Two-electron density-matrix bounds for HNC⁺ with C–N–H at 120°, (5e, 5o)

The model geometry is linear, with these bond lengths in Å: C–N 1.14; N–H 1.03. From there the angle C–N–H is set to 120°. H is the Coulomb Hamiltonian of 5 electrons in the 5 natural orbitals of a ²A′ CASSCF/STO-3G solution, with 4 inner orbitals (4 a′) kept full. This finite model is defined by its integrals in double precision, and its lower bounds say nothing about the continuum.

Orbitals (Cs labels; main atomic weights):
1 (a″): π(C–N); N 2p 59%, C 2p 41%
2 (a′): in-plane π(C–N); N 2p 55%, C 2p 32%
3 (a′): on C; C 2p 50%, C 2s 46%
4 (a′): in-plane π*(C–N); C 2p 63%, N 2p 30%
5 (a″): π*(C–N); C 2p 59%, N 2p 41%

The determinant Φ with occupations |22100⟩ and unpaired spins up lies at −91.2514 hartree. E is H's lowest doublet eigenvalue, in millihartree (mEh) from there, and −E will be called the correlation energy. How closely does each positivity condition bound E, and what does it forbid?

Energy bounds are rounded outwards (lower ones down, upper ones up). The gaps and percentages that follow come from the printed numbers, and are rounded down where marked ≥.

⟨H⟩ is linear in the one- and two-electron density matrices (the moments), so its minimum under conditions that every state obeys is a lower bound, here certified in interval arithmetic. The minimizing moments are called the optimum. With annihilators a, occupations n = a†a and their total N, ⟨B†B⟩ ≥ 0 for any linear combination B of monomials aa (D), a†a† (Q) or a†a (G). For aaa (T1) or a†aa (T2), the three-electron terms cancel in ⟨B†B + BB†⟩ ≥ 0. With S_z = S = 1/2, the sum rules are ⟨X(N↑ − 3)⟩ = ⟨X(N↓ − 2)⟩ = ⟨XS₊⟩ = 0 for X = 1 or a†a. They fix 3 ↑↑, 6 ↑↓ and 1 ↓↓ electron pairs, and 1, 6 and 3 hole pairs. The 249 distinct moments fill blocks of these sizes.
operators | A′ | A″
D, Q, ΔS_z = 0 | 13 | 12
D, Q, ΔS_z = ±1 | 4 | 6
G, ΔS_z = 0 | 26 | 24
G, ΔS_z = ±1 | 13 | 12
T1, ΔS_z = ±1/2 | 24 | 26
T1, ΔS_z = ±3/2 | 4 | 6
T2, ΔS_z = ±1/2 | 87 | 88
T2, ΔS_z = ±3/2 | 24 | 26

H couples Φ by V = 173 mEh to a function with occupations |20120⟩ that lies Δ = 847 above it, so those two alone reach about Δ/2 − √(V² + Δ²/4) = −34. Full CI (39 ²A′ functions) gives a state Ψ with the leading weights |22100⟩ 0.887, |20120⟩ 0.026, |11111⟩ 0.024, |02102⟩ 0.021, |12101⟩ 0.017, |21110⟩ 0.013 and occupations 1.908, 1.892, 1.005, 0.102, 0.094. Ψ proves E ≤ −108.864 and is numerically exact, so a lower bound's gap to that is its own slack. Among cheaper upper bounds, CISD (24 functions) gives −101.6 and CISDT (36 functions) gives −105.7, with excitations counted by orbital occupations.

In the ladder, Pauli caps each spin orbital at one electron. An eigenvalue is the least value of a condition's mean square over B with coefficients of norm 1, and the last column has those below −10⁻⁵ of the next two conditions, at each optimum.
conditions | E ≥ | gap | gap over −E | seconds | eigenvalues
D | −1160 | 1051.136 | 966% | 0.04 | Q −1.5, G −3.8
D+Pauli | −1036 | 927.136 | 852% | 0.03 | Q −0.99, G −2.5
DQ | −362 | 253.136 | 233% | 0.04 | G −0.61, T1 −0.31
DG | −118.18 | 9.316 | 8.6% | 0.07 | Q −0.029, T1 −0.025
DQG | −115.70 | 6.836 | 6.3% | 0.08 | T1 −0.011, T2 −0.017
DQG+T1 | −111.80 | 2.936 | 2.7% | 0.2 | T2 −0.0025
DQG+T2 | −109.846 | 0.982 | 0.90% | 0.6 | T1 −0.00009
DQG+T1+T2 | −109.833 | 0.969 | 0.89% | 0.7 | –

D alone lets orbital 3 [on C] hold 2.38 electrons, and Pauli closes 12% of the D gap.

The D+Pauli optimum violates Q, for example on orbital 3 [on C]. For B = a†₃↑a†₃↓, B†B = (1−n₃↑)(1−n₃↓) = 1 − n₃↑ − n₃↓ + n₃↑n₃↓ has the mean 0.001 in Ψ, but −0.791 in that optimum. In all, Q closes 73% of the D+Pauli gap. Imposing this inequality alone gives E ≥ −925, or 16% of the gain from Q.

The DQ optimum violates G, for example on orbitals 1 [π(C–N)], 2 [in-plane π(C–N)], 4 [in-plane π*(C–N)] and 5 [π*(C–N)]. Take B₁ = a†₅↑a₁↑, B₂ = a†₄↑a₂↑ and B₃ = a†₁↓a₅↓.
rounded mean of | Ψ | DQ
B₁†B₁ = n₁↑(1−n₅↑) = n₁↑ − n₁↑n₅↑ | 0.944 | 0.821
B₂†B₂ = n₂↑(1−n₄↑) = n₂↑ − n₂↑n₄↑ | 0.938 | 0.809
B₃†B₃ = (1−n₁↓)n₅↓ = n₅↓ − n₁↓n₅↓ | 0.037 | 0.142
B₁†B₂ = a†₁↑a₅↑a†₄↑a₂↑ = −a†₁↑a†₄↑a₅↑a₂↑ | 0.033 | 0.010
B₁†B₃ = a†₁↑a₅↑a†₁↓a₅↓ = a†₁↑a†₁↓a₅↓a₅↑ | −0.146 | −0.340
B₂†B₃ = a†₂↑a₄↑a†₁↓a₅↓ = −a†₁↓a†₂↑a₅↓a₄↑ | −0.090 | −0.336
For B = B₁ + B₂ + 2B₃, the last column gives ⟨B†B⟩ = 0.821 + 0.809 + 4×0.142 + 2×0.010 − 4×0.340 − 4×0.336 = −0.486, against 1.152 in Ψ. In all, G closes 97% of the DQ gap. Imposing this 3×3 block alone gives E ≥ −351, or 4.5% of the gain from G. All of G on these 4 orbitals gives E ≥ −196.4, or 67% of that gain.

The DG optimum violates Q, for example on orbitals 1 [π(C–N)] and 5 [π*(C–N)]. Take B₁ = a†₅↑a†₅↓ and B₂ = a†₁↑a†₁↓.
rounded mean of | Ψ | DG
B₁†B₁ = (1−n₅↑)(1−n₅↓) = 1 − n₅↑ − n₅↓ + n₅↑n₅↓ | 0.931 | 0.928
B₂†B₂ = (1−n₁↑)(1−n₁↓) = 1 − n₁↑ − n₁↓ + n₁↑n₁↓ | 0.024 | 0.024
B₁†B₂ = a₅↓a₅↑a†₁↑a†₁↓ = a†₁↑a†₁↓a₅↓a₅↑ | −0.146 | −0.164
In the last column the cross term's size exceeds the Cauchy–Schwarz limit √(0.928×0.024) = 0.149. For B = B₁ + 5B₂, ⟨B†B⟩ = 0.928 + 25×0.024 − 10×0.164 = −0.112, against 0.071 in Ψ. In all, Q closes 27% of the DG gap. Imposing this 2×2 block alone gives E ≥ −118.05, or 5.2% of the gain from Q. All of Q on these 2 orbitals gives E ≥ −118.04, or 5.6% of that gain.

The DQG optimum violates T1, for example on orbitals 3 [on C] and 4 [in-plane π*(C–N)]. For B = a₄↓a₃↓a₃↑ (braces are anticommutators), {B†, B} = n₃↑n₃↓n₄↓ + (1−n₃↑)(1−n₃↓)(1−n₄↓) = 1 − n₃↑ − n₃↓ − n₄↓ + n₃↑n₃↓ + n₃↑n₄↓ + n₃↓n₄↓ has the mean 0.001 in Ψ, but −0.005 in that optimum. In all, T1 closes 57% of the DQG gap. Imposing this inequality alone gives E ≥ −115.60, or 2.6% of the gain from T1. All of T1 on these 2 orbitals gives E ≥ −115.50, or 5.1% of that gain.

The DQG optimum violates T2, for example on orbitals 2 [in-plane π(C–N)], 3 [on C] and 4 [in-plane π*(C–N)]. Take B₁ = a†₂↓a₄↓a₃↑ and B₂ = a†₂↓a₃↓a₃↑.
rounded mean of | Ψ | DQG
{B₁†, B₁} = (1−n₂↓)n₃↑n₄↓ + n₂↓(1−n₃↑)(1−n₄↓) = n₂↓ − n₂↓n₃↑ − n₂↓n₄↓ + n₃↑n₄↓ | 0.0524 | 0.0473
{B₂†, B₂} = (1−n₂↓)n₃↑n₃↓ + n₂↓(1−n₃↑)(1−n₃↓) | 0.0064 | 0.0016
{B₁†, B₂} = [(1−n₂↓)n₃↑ − n₂↓(1−n₃↑)]a†₄↓a₃↓ = −(n₂↓ − n₃↑)a†₄↓a₃↓ | 0.0139 | 0.0173
In the last column the cross term's size exceeds the Cauchy–Schwarz limit √(0.0473×0.0016) = 0.0087. For B = B₁ − 2B₂, ⟨B†B + BB†⟩ = 0.0473 + 4×0.0016 − 4×0.0173 = −0.0155, against 0.0224 in Ψ. In all, T2 closes 86% of the DQG gap. Imposing this 2×2 block alone gives E ≥ −115.64, or 1.0% of the gain from T2. All of T2 on these 3 orbitals gives E ≥ −115.43, or 4.6% of that gain.

T2 closes 67% of the DQG+T1 gap. Its eigenvalue −0.0025 at that optimum belongs to B = 0.45 n₅↑a₁↑ − 0.31 n₅↓a₅↑ + 0.27 a†₄↑a₅↑a₂↑ + 0.26 n₅↓a₁↑ + 0.24 a†₂↓a₅↓a₂↑ + …

The optima's moments, here and above, are uncertified. In this selection, n with no arrow counts both spins, and S is an orbital's spin.
rounded mean of | Ψ | DQG+T1+T2 | DQG+T1 | DQG | DQ
n₁ | 1.908 | 1.904 | 1.900 | 1.893 | 1.648
n₂ | 1.892 | 1.890 | 1.885 | 1.876 | 1.617
n₃ | 1.005 | 1.005 | 1.006 | 1.008 | 1.110
n₄ | 0.102 | 0.104 | 0.108 | 0.116 | 0.305
n₅ | 0.094 | 0.098 | 0.101 | 0.107 | 0.320
a†₄↑a†₄↓a₂↓a₂↑ | −0.161 | −0.161 | −0.165 | −0.173 | −0.306
a†₅↑a†₅↓a₁↓a₁↑ | −0.146 | −0.149 | −0.150 | −0.155 | −0.340
a†₅↑a†₅↓a₂↓a₂↑ | −0.028 | −0.027 | −0.027 | −0.039 | −0.036
S₁·S₂ | −0.013 | −0.013 | −0.014 | −0.016 | 0.007
S₄·S₅ | −0.012 | −0.012 | −0.013 | −0.014 | 0.007

So −109.833 ≤ E ≤ −108.864. CISD provably holds at least 101.6/115.70 ≥ 87.8% of the correlation energy by DQG, and 101.6/109.833 ≥ 92.5% by DQG+T1+T2.